Young-diagram inequalities for the SU(4) strip of corner-sharing triangles with pendant sites

For each n ∈ ℤ, the sites aₙ, bₙ and cₙ have four states (colours), P swaps two sites, and

H = Σₙ [4 [P(aₙ, bₙ) + P(bₙ, aₙ₊₁)] + P(aₙ, aₙ₊₁) + 8 P(bₙ, cₙ)].

Bound the ground-state energy per cell, e, in exact rationals.

Bounds and percentage ranges are rounded outwards (lower ends down, upper ends up). The gap and percentages come from the printed bounds.

Averaged over n, let x = ⟨P(aₙ, bₙ) + P(bₙ, aₙ₊₁)⟩/2, y = ⟨P(aₙ, aₙ₊₁)⟩ and z = ⟨P(bₙ, cₙ)⟩, so that e = 8x + y + 8z. A block here is two groups of sites, with one coupling inside each and one between them. The sum P(A) of all swaps in a group equals Σ(column − row) over the boxes of its Young diagram, which has at most four rows and is written by row lengths. The swaps across are P(A; B) = P(A ∪ B) − P(A) − P(B), and α⊗β → γ gives the diagrams of A, B and A ∪ B. A block's lowest level, averaged over its images under the lattice's symmetries, is a linear inequality on the means, and a linear program combines these.

Single bonds give x ≥ −1, y ≥ −1 and z ≥ −1, so e ≥ −8 − 1 − 8 = −17. Such blocks of three or four gain nothing in x, y and z alone.

Blocks of up to five sites:
- P(a₁, b₁, b₂, a₃; a₂) is least for [211]⊗[1] → [2111], at −5 + 2 = −3, so x + y ≥ −3/2 (the last optimum had −2).
- 2P(a₁, a₂; b₁) − P(a₁, a₂) is least for [11]⊗[1] → [111], at 2(−3 + 1) − (−1) = −3, tied with [2]⊗[1] → [21], so 4x − y ≥ −3.
Then e = (12/5)(x + y) + (7/5)(4x − y) + 8z ≥ −18/5 − 21/5 − 8 = −79/5 = −15.8. An optimal point is x = −9/10, y = −3/5, z = −1. Such blocks of six gain nothing in x, y and z alone.

Bring in the uncoupled p = ⟨P(aₙ, cₙ) + P(cₙ, aₙ₊₁)⟩/2, which must cancel in the end:
- 3P(a₁, c₁, a₂; b₁) − P(a₁, c₁, a₂) is least for [111]⊗[1] → [1111], at 3(−6 + 3) − (−3) = −6, tied with [21]⊗[1] → [211] and [3]⊗[1] → [31], so 6x − y + 3z − 2p ≥ −6.
- P(a₁, b₁, c₁, b₂, c₂; a₂) is least for [221]⊗[1] → [2211], at −5 + 2 = −3, tied with [311]⊗[1] → [3111], so 2x + y + 2p ≥ −3.
- 2P(a₁, c₁; b₁) − P(a₁, c₁) is least for [11]⊗[1] → [111], at 2(−3 + 1) − (−1) = −3, tied with [2]⊗[1] → [21], so 2x + 2z − p ≥ −3.
Then e = (1/4)(6x − y + 3z − 2p) + (5/4)(2x + y + 2p) + 2(2x + 2z − p) + (13/4)z ≥ −3/2 − 15/4 − 6 − 13/4 = −29/2 = −14.5. An optimal point is x = −3/4, y = −1/2, z = −1, p = −1/2.

All two-group blocks of up to six among seven consecutive sites (ordered a₁, b₁, c₁, a₂, …), with 13 unknowns, stay at −29/2. The uncoupled p was picked with hindsight, by trying subsets of the means in this program's certificate.

From above, take products of antisymmetrized blocks. A swap is −1 inside one, and between blocks its mean is the chance of equal colours. Periods of 1, 2, 3 and 4 cells were searched.
- Single sites, repeated every two cells: give colour 1 to a₁, c₁, c₂, colour 2 to b₁, b₂ and colour 3 to a₂. Then x = 0, y = 0 and z = 0, so e ≤ 0.
- Pairs, repeated every two cells: antisymmetrize a₁a₂ in colours {1, 2}, b₁c₁ in colours {3, 4} and b₂c₂ in colours {3, 4}. Then x = 0, y = (−1 + 1/2)/2 = −1/4 and z = −1, so e ≤ −33/4 = −8.25.
- Up to four sites, repeated every two cells: antisymmetrize a₁b₁c₁a₂ in a singlet and b₂c₂ in colours {1, 2}. Then x = (−2×1 + 2×1/4)/4 = −3/8, y = (−1 + 1/4)/2 = −3/8 and z = −1, so e ≤ −91/8 = −11.375.

Numerically, weighted clusters of 8 sites certify e ≥ −13.779 (0.5 s for the best cluster tried), and a matrix-product state of bond dimension 32 certifies e ≤ −13.182 (6 s). The gap between the rational bounds −29/2 and −91/8 is 3.13, about 18% of the best upper bound's depth below the infinite-temperature energy of 4.25. By the numerical bounds, the rational lower bound's own error is 23 to 43% of that gap.

The matrix-product state has x = −0.6499, y = −0.1540, z = −0.9787 and p = −0.5364 (uncertified). Its excess over −29/2, which includes its own error, is the sum of each inequality's slack times its multiplier:

inequality | slack | multiplier | product
6x − y + 3z − 2p ≥ −6 | 0.3913 | 1/4 | 0.0978
2x + y + 2p ≥ −3 | 0.4734 | 5/4 | 0.5918
2x + 2z − p ≥ −3 | 0.2792 | 2 | 0.5584
z ≥ −1 | 0.0213 | 13/4 | 0.0692

These products, from the rounded means, add up to 1.3172.